A quantum dot of five unit cubes in two layers

Layer 1:
· · ·
A B ·

Layer 2:
· C D
· E ·

Layers are stacked along z, with x to the right and y up the page. Bound the lowest eigenvalue λ of the continuum −∇² in the union of A to E, with ψ = 0 on its surface. How is the kinetic energy shared between the directions?

Bounds, including the ranges in percent, are rounded outwards (lower ones down, upper ones up). Gaps and those ranges come from the printed bounds.

Enlarging the dot lowers λ, so the enclosing 3×2×2 box gives λ ≥ π²(1/9 + 1/4 + 1/4) ≥ 6.031. The ball of the same volume 5, with a radius just under 1.0608, lies lower too (Faber–Krahn), so λ ≥ π²/1.0608² ≥ 8.770. Along a wall-to-wall chord of length ℓ, the kinetic energy is at least π²/ℓ² per unit probability. Summed over the axis-parallel chords through a point, 1/ℓ² is 1/4 + 1/4 + 1 = 3/2 in B, C and E; 1/4 + 1 + 1 = 9/4 in A and D. So λ ≥ 3π²/2 ≥ 14.80.

A plane section, which costs at least its own lowest level (certified separately), can replace two of the chords. Each cube then pays for its section and for the chord normal to it.

normal | sections and their lower bounds | a cheapest cube | λ ≥
x | BCE 9.58; A, D 19.73 | B: 9.58 + π²/4 | 12.04
y | ABE 9.58; CD 12.33 | E: 9.58 + π²/4 | 12.04
z | CDE 9.58; AB 12.33 | E: 9.58 + π²/4 | 12.04

The inscribed 2×1×1 box AB gives λ ≤ 9π²/4 ≤ 22.21. A better trial state mixes the normalized ground states of four boxes, each extended by zero: u₁ on AB (2×1×1, level 22.21), u₂ on BE (1×1×2, level 22.21), u₃ on CD (2×1×1, level 22.21) and u₄ on CE (1×2×1, level 22.21). Where they overlap, (∫uᵢuⱼ, ∫∇uᵢ·∇uⱼ) is (0.360, 5.34) for u₁u₂, u₂u₄ and u₃u₄. These are rounded to the safe side, and ψ = 3u₁ + 5u₂ + 3u₃ + 5u₄ has ∫ψ² ≥ 107.6 and ∫|∇ψ|² ≤ 2097.68, so λ ≤ 19.50.

Hersch's method gives each shared face its own number p, and adds p∫ψ² over that face to the energy on one side and −p∫ψ² on the other, which changes nothing in total. Each cube then separates into intervals with these Robin coefficients at their ends (∞ at walls), and λ is at least the lowest cube's level. The table gives each interval's two coefficients and its ground state, with rounded constants and coordinates measured within the cube, and adds up the exact levels, each rounded down.

cube | x ends: ground state | y | z | level ≥
A | (∞, −1.9): sinh(1.80x) | (∞, ∞): sin(πy) | (∞, ∞): sin(πz) | −3.24 + 9.86 + 9.86 = 16.48
B | (1.9, ∞): sin(2.27(1−x)) | (∞, ∞): sin(πy) | (∞, −0.5): sin(1.17z) | 5.14 + 9.86 + 1.35 = 16.35
C | (∞, 1.9): sin(2.27x) | (−0.5, ∞): sin(1.17(1−y)) | (∞, ∞): sin(πz) | 5.14 + 1.35 + 9.86 = 16.35
D | (−1.9, ∞): sinh(1.80(1−x)) | (∞, ∞): sin(πy) | (∞, ∞): sin(πz) | −3.24 + 9.86 + 9.86 = 16.48
E | (∞, ∞): sin(πx) | (∞, 0.5): sin(1.84y) | (0.5, ∞): sin(1.84(1−z)) | 9.86 + 3.37 + 3.37 = 16.60

Hence λ ≥ 16.35, set by B and C, which beats the planes' 12.04. Subdividing tightens this. Each row below uses the optimal p on its grid for the lower bound, and Rayleigh–Ritz with piecewise triquadratic functions for the upper one. Graded parts grow as 1:3:5 from both ends.

parts per side | numbers p | functions | lower | upper | gap/upper | time
1 | 4 | 9 | 16.47 | 18.49 | 11% | 7 ms
2 equal | 76 | 171 | 16.99 | 18.20 | 6.6% | 20 ms
4 equal | 784 | 1911 | 17.51 | 18.04 | 2.9% | 0.1 s
4 graded | 784 | 1911 | 17.64 | 18.02 | 2.1% | 0.1 s
6 graded | 2844 | 7139 | 17.80 | 17.99 | 1.1% | 0.7 s

Let T be the ground state's kinetic energy along one axis. Multiplying that term by t is the same as dividing lengths along the axis by √t, and the new level is at most 17.99 + (t − 1)T.

axis | t | lower | upper | hence
x | 0.64 | 15.04 | 15.35 | T ≤ 8.20
x | 1.44 | 20.13 | 20.54 | T ≥ 4.86
y | 0.64 | 15.22 | 15.53 | T ≤ 7.70
y | 1.44 | 19.68 | 20.07 | T ≥ 3.84
z | 0.64 | 15.22 | 15.53 | T ≤ 7.70
z | 1.44 | 19.68 | 20.07 | T ≥ 3.84

With 17.80 ≤ λ ≤ 17.99, T is 27% to 47% of λ along x (the best trial state has 37.1%), 21% to 44% of λ along y (the best trial state has 31.5%) and 21% to 44% of λ along z (the best trial state has 31.5%). Rounding makes the trial shares' sum 100.1%.